Is there a complete gap above band 1 of an oblique lattice with plane group p1?

An atom in the infinite continuum has H = −∇² + V with

V = 0.8 cos x − 0.4 cos y − 0.6 sin(x − y).

The coordinates are the phases bᵢ·r of the cell's reciprocal basis, so ∇² = ∂x² + 0.5∂x∂y + 1.5∂y², with energies in units of ħ²b₁²/2m. Reciprocal vectors G = (h, j) have integer entries, and |G|² = h² + 0.5hj + 1.5j². Bound Δ = min E₂(k) − max E₁(k), over the whole Brillouin zone of the primitive cell. Γ is the point k = 0.

Bounds are rounded outwards (lower ones down, upper ones up), and squared distances are rounded up. Percentages and bounds on Δ come from the printed numbers, unless marked “before rounding” or “by slope”.

Term by term V ≥ −(0.8×1 + 0.4×1 + 0.6×1) = −1.8, and subdividing the cell proves V ≥ v = −1.58. Treated as separate oscillators (uncertified), the wells give Δ ≈ 1.2.

well at (in units of π) | per primitive cell | V | curvatures κ | quanta √(2κ) | lowest level
(0.89, 0.24) | 1 | −1.58 | 0.733, 1.53 | 1.21, 1.75 | −0.10

Symmetry and time reversal leave 1/2 of the zone, a polygon with corners (3/23, −12/23), (−3/23, 12/23), (14/23, −10/23), (9/23, 10/23) and (9/23, −13/23), where |k|² ≤ 12/23. Plane waves up to a cutoff give upper bounds. On the rest H(k) ≥ d(G) = (|G| − |k|max)² − 1.58. If every d exceeds 0.8, subtracting Σ V|G⟩⟨G|V/(d − 0.8) over them (Schur) gives a lower matrix, whose levels below 0.8 are lower bounds at every k. Where a coarse search puts the edges, the two matrices give:

G² up to | waves | least d | E₁ at (1/2, −1/2) | E₂ at (0, 1/2)
4.5 | 13 | (√6 − 0.722)² − 1.58 ≈ 1.4 | [−0.318, −0.219] | [0.216, 0.307]
9 | 27 | (√12 − 0.722)² − 1.58 ≈ 5.9 | [−0.24110, −0.24030] | [0.28579, 0.28602]
18 | 51 | (√19.5 − 0.722)² − 1.58 ≈ 12.1 | [−0.240825, −0.240824] | [0.285866, 0.285867]

With 51 waves, the symmetry points and corners show that Δ ≤ 0.286 + 0.241 = 0.527:

k | levels for V = 0 | E₁ | E₂
Γ | 0, 1 (×2) | [−0.409, −0.408] | [0.737, 0.738]
(1/2, 0) | 1/4 (×2) | [−0.369, −0.368] | [0.404, 0.405]
(0, 1/2) | 3/8 (×2) | [−0.256, −0.255] | [0.285, 0.286]
(1/2, −1/2) | 1/2 (×2) | [−0.241, −0.240] | [0.368, 0.369]
(3/23, −12/23) | 9/23 (×2) | [−0.254, −0.253] | [0.294, 0.295]
(14/23, −10/23) | 12/23 (×3) | [−0.248, −0.247] | [0.358, 0.359]

In between, use that H(k) − |k|² is affine in k. Cut the domain into six cells and freeze the lowest state of each centre. Its energy is at least E₁ and convex in k, so the corners prove E₁ ≤ −0.067:

corners | top Ritz value there
(0, 0), (−3/23, 12/23), (9/23, 10/23) | −0.293, −0.141, −0.096
(3/23, −12/23), (0, 0), (6/23, −1/23) | −0.088, −0.384, −0.356
(3/23, −12/23), (14/23, −10/23), (6/23, −1/23) | −0.119, −0.148, −0.304
(3/23, −12/23), (14/23, −10/23), (9/23, −13/23) | −0.187, −0.167, −0.235
(6/23, −1/23), (0, 0), (9/23, 10/23) | −0.373, −0.348, −0.067
(6/23, −1/23), (14/23, −10/23), (9/23, 10/23) | −0.352, −0.093, −0.079

For E₂, cut the domain afresh, and in each cell add to the lower matrix a large multiple of the projector on the centre's lowest state. That has rank one, so the least eigenvalue μ is still at most E₂. For any point c, μ − |k − c|² is concave in k, so its least value at the corners bounds the whole cell. With rounded entries this gives E₂ ≥ −0.034:

corners | μ there | c | squared distance to c | least difference
(0, 0), (−3/23, 12/23), (9/23, 10/23) | 0.684, 0.228, 0.282 | (0.08, 0.49) | 0.387, 0.043, 0.093 | 0.185
(3/23, −12/23), (0, 0), (6/23, −1/23) | 0.150, 0.736, 0.511 | (0.14, −0.5) | 0.001, 0.360, 0.355 | 0.149
(3/23, −12/23), (14/23, −10/23), (6/23, −1/23) | 0.199, 0.339, 0.528 | (0.24, −0.5) | 0.014, 0.155, 0.318 | 0.184
(3/23, −12/23), (14/23, −10/23), (9/23, −13/23) | 0.285, 0.336, 0.348 | (0.32, −0.49) | 0.041, 0.096, 0.011 | 0.240
(6/23, −1/23), (0, 0), (9/23, 10/23) | 0.530, 0.687, 0.224 | (0.38, 0.38) | 0.309, 0.434, 0.005 | 0.219
(6/23, −1/23), (14/23, −10/23), (9/23, 10/23) | 0.498, 0.255, 0.226 | (0.5, 0.01) | 0.068, 0.285, 0.260 | −0.034

Conversely, E₁ ≥ −0.2408249 at (1/2, −1/2) and E₂ ≤ 0.2858669 at (0, 1/2), so Δ ≤ 0.5266918. The slack is the distance to that, as a share of its size. Now bisect the worst cell repeatedly, each half keeping its parent's bound if that is better. Here the corner values and distances aren't rounded. For comparison, the last column uses only that √(E + 1.58) has slope at most 1 in k, with at least as many cells.

cells | max E₁ ≤ | min E₂ ≥ | Δ ≥ | slack | time | Δ ≥, by slope
3 + 3 | 0.081 | −0.279 | −0.360 | 168% | 23 ms | −3.244
6 + 6 | −0.067 | −0.031 | 0.036 | 93% | 62 ms | −1.950
24 + 24 | −0.181 | 0.259 | 0.440 | 16% | 0.3 s | −0.472
100 + 100 | −0.2395 | 0.2858 | 0.5253 | 0.26% | 1.3 s | 0.163
400 + 100 | −0.2408242 | 0.2858644 | 0.5266886 | 0.00061% | 2.6 s | 0.405

So 0.5266886 ≤ Δ ≤ 0.5266918, and the gap is complete. Before rounding, the cutoff's uncertainty in the two levels behind the upper bound makes up 27% of this interval. Discarding the cells whose bounds rule them out puts the maximum within 0.047 of (1/2, −1/2) and the minimum within 0.004 of (0, 1/2), up to symmetry, so the gap is indirect. The oscillator estimate is about 2.3 times the gap.

The same proof at other depths gives:

V scaled by | max E₁ | min E₂ | Δ
0.25 | [0.376, 0.377] | [0.334, 0.335] | [−0.043, −0.041]
0.5 | [0.193, 0.196] | [0.382, 0.383] | [0.186, 0.190]
0.75 | [−0.015, −0.014] | [0.343, 0.344] | [0.357, 0.359]
1 | [−0.2408249, −0.2408242] | [0.2858644, 0.2858669] | [0.5266886, 0.5266918]

The gap opens between 0.25 and 0.5 times this depth.